Casimir bounds for Fe₈ as an elongated triangular bipyramid

All 8 sites are Fe³⁺ (s = 5/2). H = Σ J Sᵢ·Sⱼ over 15 bonds (model values, cm⁻¹):
J = 20 on 1–2, 1–3, 1–4, 2–3, 2–5, 3–6, 4–5, 4–6, 5–6
J = 10 on 1–7, 2–7, 3–7, 4–8, 5–8, 6–8
Bound E₀, the lowest of its 1,679,616 energies, by splitting H into solvable pieces.

Bounds are rounded outwards (lower ones down, upper ones up). Gaps, the slack and its shares come from the printed numbers.

If H is a sum of pieces, E₀ is at least the sum of their lowest eigenvalues. S(A) sums the spins on the sites A, so S(A)² = Σ s(s+1) + 2Σ Sᵢ·Sⱼ. Two such spins of sizes a and b, coupled to c (written a ⊗ b → c), have S(A)·S(B) = [c(c+1) − a(a+1) − b(b+1)]/2. Images are under the 12 symmetries generated by (1 2)(4 5), (2 3)(5 6) and (1 4)(2 5)(3 6)(7 8).

Minimizing each bond, E₀ ≥ −9×20×(5/2)×(5/2 + 1) − 6×10×(5/2)×(5/2 + 1) = −2100. That would need S₁·S(2,3,4,7) = −4×8.75 = −35, below its minimum −27.5.

A star is a site with some of its neighbours. A linear program shares the couplings among stars:
  10 S₁·S(2,3,4,7) ≥ −10×(5/2)×(10 + 1) = −275 [6 images]
Pairs in several pieces get their full J: 2×10 = 20 on 1–2, 1–4 (and pairs equivalent by symmetry). So E₀ ≥ −6×275 = −1650. No weights do better: ⟨Sᵢ·Sⱼ⟩ = −6.25 on 1–2, 1–3, 1–7, 2–3, 2–7, 3–7, 4–5, 4–6, 4–8, 5–6, 5–8, 6–8; −8.75 on 1–4, 2–5, 3–6 obeys all such inequalities at this energy. But it makes S(1,2,3,7)² = 35 + 2×(−6×6.25) = −40, below its minimum 0.

Adding triangles and tetrahedra:
  5 S(1,2,3,7)² ≥ 0; likewise S(4,5,6,8)²
  5 S(1,2,3)² ≥ 5×(1/2)×(3/2) = 3.75; likewise S(4,5,6)²
  20 S₁·S₄ ≥ −20×(5/2)×(5/2 + 1) = −175; likewise S₂·S₅ and S₃·S₆
Pairs in several pieces get their full J: 2×10 = 20 on 1–2 (and pairs equivalent by symmetry). Subtract the squares' s(s+1) terms, 70×8.75 = 612.5. So E₀ ≥ 2×3.75 − 3×175 − 612.5 = −1130. Bicliques such as S(1,2)·S(3,7) gain nothing.

S(A)², S(B)² and S(A)·S(B) commute, so mixed pieces are solvable too, bonded or not:
  4.2 S₁·S(2,3,4,7) + 0.85 S(2,3,4,7)² is least at 5/2 ⊗ 6 → 7/2: 4.2×(−17.5) + 0.85×42 = −37.8 [6 images]
  3.1 S₁·S(2,3,4) + 0.7 S(2,3,4)² is least at 5/2 ⊗ 11/2 → 3: 3.1×(−16.25) + 0.7×35.75 = −25.35 [6 images]
  −1.7 S₁·S(5,6,8) + 0.6 S(5,6,8)² is least at 5/2 ⊗ 7/2 → 6: −1.7×8.75 + 0.6×15.75 = −5.425 [6 images]
  −1.4 S₁·S(5,6) + 0.55 S(5,6)² is least at 5/2 ⊗ 3 → 11/2: −1.4×7.5 + 0.55×12 = −3.9 [6 images]
  5.4 S₁·S₄ ≥ −5.4×(5/2)×(5/2 + 1) = −47.25; likewise S₂·S₅ and S₃·S₆
Pairs in several pieces get their full J: 2×4.2 + 2×3.1 + 1.7 + 1.4 + 1.2 + 1.1 = 20 on 1–2; 5.4 + 2×4.2 + 2×3.1 = 20 on 1–4; 2×1.7 + 2×1.4 − 2×1.4 − 2×1.7 = 0 on 1–5; 4.2 + 2×1.7 + 2×1.2 = 10 on 1–7; 1.7 − 1.7 = 0 on 1–8 (and pairs equivalent by symmetry). Subtract the squares' s(s+1) terms, 50.4×8.75 = 441. So E₀ ≥ −6×37.8 − 6×25.35 − 6×5.425 − 6×3.9 − 3×47.25 − 441 = −1017.6.

Any state's mean energy bounds E₀ from above. A collinear state with 3, 4, 5, 7 down frustrates 1–2, 3–7, 4–5, 6–8 and gives −7×125 − 4×62.5 + 2×62.5 + 2×125 = −750. In a coupled state Sᵢ acts as gᵢS(A) (projection theorem), with g = 1 at first. Joining A to B adds the energy K times the product S(A)·S(B), where K = Σ J gᵢgⱼ over the bonds between them:
  Align S(1,5) to 5: g = 1/2.
  Align S(2,4) to 5: g = 1/2.
  Align S(3,8) to 5: g = 1/2.
  Align S(6,7) to 5: g = 1/2.
  S(3,8) with S(6,7), 5 ⊗ 5 → 0: product (0 − 30 − 30)/2 = −30, K = 20×(1/2)×(1/2) + 2×10×(1/2)×(1/2) = 10, energy −300.
  S(1,5) with S(2,4), 5 ⊗ 5 → 0: product (0 − 30 − 30)/2 = −30, K = 4×20×(1/2)×(1/2) = 20, energy −600.
So E₀ ≤ −300 − 600 = −900, with S = 0.

method | certified E₀ | relative gap to −942.53
15 bonds | ≥ −2100.00 | 123%
+ 74 stars | ≥ −1650.00 | 75%
+ 10 triangles and tetrahedra | ≥ −1130.00 | 20%
+ 9 bicliques | ≥ −1130.00 | 20%
27 pieces as above | ≥ −1017.60 | 8.0%
best mixed pieces found (<0.1 s) | ≥ −1016.79 | 7.9%
SDP, ⟨O†O⟩ ≥ 0 for O linear in the spins (6 moments, <0.1 s) | ≥ −1093.76 | 16%
SDP, O quadratic (59 moments, 0.1 s) | ≥ −965.68 | 2.5%
collinear | ≤ −750.00 | 20%
coupled | ≤ −900.00 | 4.5%
matrix-product state (80 multiplets kept, S = 1, 4 s) | ≤ −942.53 | 0

Uncertified ⟨Sᵢ·Sⱼ⟩, averaged over images, in the matrix-product state (coupled state in brackets): −3.36 (−2.50) on 1–2, −7.52 (−7.50) on 1–4, −1.47 (−2.50) on 1–7. The last split's slack, −942.53 + 1017.6 = 75.07, divides among its pieces by how far their means in that state (from unrounded correlations) exceed their minima:
piece | mean | minimum | share with images
5.4 S₁·S₄ | −40.6 | −47.25 | 27%
3.1 S₁·S(2,3,4) + 0.7 S(2,3,4)² | −22.57 | −25.35 | 22%
4.2 S₁·S(2,3,4,7) + 0.85 S(2,3,4,7)² | −35.1 | −37.8 | 22%
−1.4 S₁·S(5,6) + 0.55 S(5,6)² | −2.0 | −3.9 | 15%
−1.7 S₁·S(5,6,8) + 0.6 S(5,6,8)² | −3.64 | −5.425 | 14%